A sum of squares for six Pauli strings on two qubits

Each site has a spin ½ with Pauli matrices X, Y, Z, and a string is a product of these. Enclose the lowest eigenvalue E₀ of
  (a) H = X₁X₂ − 2X₁Z₂ + 2Z₁Z₂ + 2Y₁Z₂ − Z₁Y₂ + 2Y₁Y₂
  (b) H = −X₁X₂ + X₁Z₂ + Z₁Z₂ − Y₁Z₂ + Z₁Y₂ − Y₁Y₂
  (c) H = 4X₁X₂ − X₁Z₂ + 2Z₁Z₂ + 3Y₁Z₂ − Z₁Y₂ − 2Y₁Y₂
  (d) H = −2X₁X₂ + 2X₁Z₂ − Z₁Z₂ + 2Y₁Z₂ − 2Z₁Y₂ + Y₁Y₂

Bounds are rounded outwards (lower ones down, upper ones up). Unless stated otherwise, percentages come from the rounded numbers as printed.

(a) Giving each term its own lowest eigenvalue, E₀ ≥ −10. The aim is to write the energy as a constant plus squares A†A, whose means cannot be negative. In A†A, two strings with real coefficients leave a cross term only if they commute, and a relative factor i reverses that. Take
  A₁ = 2X₁X₂ + Z₁Z₂ − 4Y₁Y₂ − 2iX₂ + 2Z₁X₂
    A₁†A₁ = 29 − 4Y₁Y₂ + 16Z₁Z₂ + 8X₁X₂ + 4Z₁Y₂ + 16Y₁Z₂ − 16X₁Z₂
  A₂ = 5 + 6Y₁Y₂ − 3iX₁
    A₂†A₂ = 70 + 60Y₁Y₂ − 36Z₁Y₂
Let W = 3A₁†A₁ + A₂†A₂, and compare it with the energy term by term:
operator | coefficient in W | in 24H
X₁X₂ | 3·8 = 24 | 24
X₁Z₂ | 3·(−16) = −48 | −48
Z₁Z₂ | 3·16 = 48 | 48
Y₁Z₂ | 3·16 = 48 | 48
Z₁Y₂ | 3·4 − 36 = −24 | −24
Y₁Y₂ | 3·(−4) + 60 = 48 | 48
1 | 3·29 + 70 = 157 | 0
So 24H = W − 157. As ⟨W⟩ ≥ 0, E₀ ≥ −157/24 ≥ −6.5417.

For an upper bound, take the state (unnormalized, with Z = 1 on ↑):
  (1 + i)|↑↑⟩ − 3|↑↓⟩ + 3|↓↑⟩ + (1 − i)|↓↓⟩ on sites 1 and 2, with ⟨X₁X₂⟩ = ⟨Y₁Y₂⟩ = −9/11, ⟨X₁Z₂⟩ = ⟨Z₁Y₂⟩ = 6/11, ⟨Y₁Z₂⟩ = −6/11, ⟨Z₁Z₂⟩ = −7/11
This gives ⟨H⟩ = −9/11 − 2·(6/11) + 2·(−7/11) + 2·(−6/11) − 6/11 + 2·(−9/11) = −71/11 ≤ −6.4545.

Hence −6.5417 ≤ E₀ ≤ −6.4545, a gap of 1.4% of the trial energy's depth below the spectrum's mean (at 0). Numerically (uncertified) E₀ ≈ −6.4999, so the upper bound has 52% of the slack. Of the unrounded lower bound's slack in the ground state, in shares rounded to add up, the squares in turn hold 66%, 34%.

(b) Term by term, E₀ ≥ −6. Take
  A₁ = 9 + 10Z₁Z₂ − 8Y₁Z₂ + 3iY₁ − 9iX₂
    A₁†A₁ = 335 + 180Z₁Z₂ − 144Y₁Z₂ + 60X₁Z₂ + 180Z₁Y₂ − 144Y₁Y₂ − 54Y₁X₂
  A₂ = 6Z₁Z₂ + 3iX₁ + 10iY₁ − 9Z₁X₂
    A₂†A₂ = 226 − 36Y₁Z₂ + 120X₁Z₂ + 54Y₁X₂ − 180X₁X₂
Let W = A₁†A₁ + A₂†A₂:
operator | in W | in 180H
X₁X₂ | −180 | −180
X₁Z₂ | 60 + 120 = 180 | 180
Z₁Z₂ | 180 | 180
Y₁Z₂ | −144 − 36 = −180 | −180
Z₁Y₂ | 180 | 180
Y₁Y₂ | −144 | −180
Y₁X₂ | −54 + 54 = 0 | 0
1 | 335 + 226 = 561 | 0
So 180H = W − 561 − 36Y₁Y₂. As ⟨W⟩ ≥ 0 and no string's mean exceeds 1 in size, E₀ ≥ (−561 − 36)/180 = −199/60 ≥ −3.3167.

For an upper bound, take the state:
  |↑↑⟩ − 4|↑↓⟩ − 4|↓↑⟩ − |↓↓⟩ on sites 1 and 2, with ⟨X₁X₂⟩ = 15/17, ⟨X₁Z₂⟩ = −8/17, ⟨Y₁Y₂⟩ = 1, ⟨Y₁Z₂⟩ = ⟨Z₁Y₂⟩ = 0, ⟨Z₁Z₂⟩ = −15/17
This gives ⟨H⟩ = −15/17 − 8/17 − 15/17 − 1 = −55/17 ≤ −3.2352.

Hence −3.3167 ≤ E₀ ≤ −3.2352, a gap of 2.5% of the trial energy's depth below the spectrum's mean (at 0). Numerically E₀ ≈ −3.3014, so the upper bound has 81% of the slack. The squares hold 32%, 14%, and the leftover terms 54%.

(c) Term by term, E₀ ≥ −13. Take
  A₁ = X₁X₂ + 3iY₂ − 3Y₁X₂
    A₁†A₁ = 19 − 6X₁Z₂ + 18Y₁Z₂
  A₂ = X₁Z₂ − 3iY₁ + iY₂ − 3Z₁X₂
    A₂†A₂ = 20 + 12Z₁Z₂ + 20X₁X₂ − 12Y₁Y₂
Let W = A₁†A₁ + A₂†A₂:
operator | in W | in 6H
X₁X₂ | 20 | 24
X₁Z₂ | −6 | −6
Z₁Z₂ | 12 | 12
Y₁Z₂ | 18 | 18
Z₁Y₂ | 0 | −6
Y₁Y₂ | −12 | −12
1 | 19 + 20 = 39 | 0
So 6H = W − 39 + 4X₁X₂ − 6Z₁Y₂. Thus E₀ ≥ (−39 − 4 − 6)/6 = −49/6 ≥ −8.1667.

For an upper bound, take the state:
  6|↑↑⟩ + 6i|↑↓⟩ + (1 − 6i)|↓↑⟩ + (−6 − i)|↓↓⟩ on sites 1 and 2, with ⟨X₁X₂⟩ = ⟨Y₁Z₂⟩ = −72/73, ⟨X₁Z₂⟩ = 12/73, ⟨Y₁Y₂⟩ = ⟨Z₁Z₂⟩ = 0, ⟨Z₁Y₂⟩ = 1
This gives ⟨H⟩ = 4·(−72/73) − 12/73 + 3·(−72/73) − 1 = −589/73 ≤ −8.0684.

Hence −8.1667 ≤ E₀ ≤ −8.0684, a gap of 1.2% of the trial energy's depth below the spectrum's mean (at 0). Numerically E₀ ≈ −8.0802, so the lower bound has 88% of the slack. The squares hold 53%, 33%, and the leftover terms 14%.

(d) Term by term, E₀ ≥ −10. Take
  A₁ = 3X₁ − 4X₂ − 3iX₁X₂ − 2iZ₁X₂ − iY₁X₂ + 2iZ₁Z₂ + iY₁Z₂ + 3iX₁Y₂
    A₁†A₁ = 53 − 24X₁X₂ + 24Y₁Z₂ − 12Z₁Z₂ − 22Z₁Y₂ + 4Y₁Y₂ + 24X₁Z₂
Let W = A₁†A₁:
operator | in W | in 12H
X₁X₂ | −24 | −24
X₁Z₂ | 24 | 24
Z₁Z₂ | −12 | −12
Y₁Z₂ | 24 | 24
Z₁Y₂ | −22 | −24
Y₁Y₂ | 4 | 12
1 | 53 | 0
So 12H = W − 53 − 2Z₁Y₂ + 8Y₁Y₂. Thus E₀ ≥ (−53 − 2 − 8)/12 = −21/4 = −5.25.

For an upper bound, take the state:
  7|↑↑⟩ + (3 + 2i)|↑↓⟩ − 3|↓↑⟩ + (6 + 4i)|↓↓⟩ on sites 1 and 2, with ⟨X₁X₂⟩ = 22/41, ⟨X₁Z₂⟩ = −94/123, ⟨Y₁Y₂⟩ = −34/41, ⟨Y₁Z₂⟩ = 0, ⟨Z₁Y₂⟩ = 52/123, ⟨Z₁Z₂⟩ = 79/123
This gives ⟨H⟩ = −2·(22/41) + 2·(−94/123) − 79/123 − 2·(52/123) − 34/41 = −605/123 ≤ −4.9186.

Hence −5.25 ≤ E₀ ≤ −4.9186, a gap of 6.7% of the trial energy's depth below the spectrum's mean (at 0). Numerically E₀ ≈ −4.9277, so the lower bound has 97% of the slack.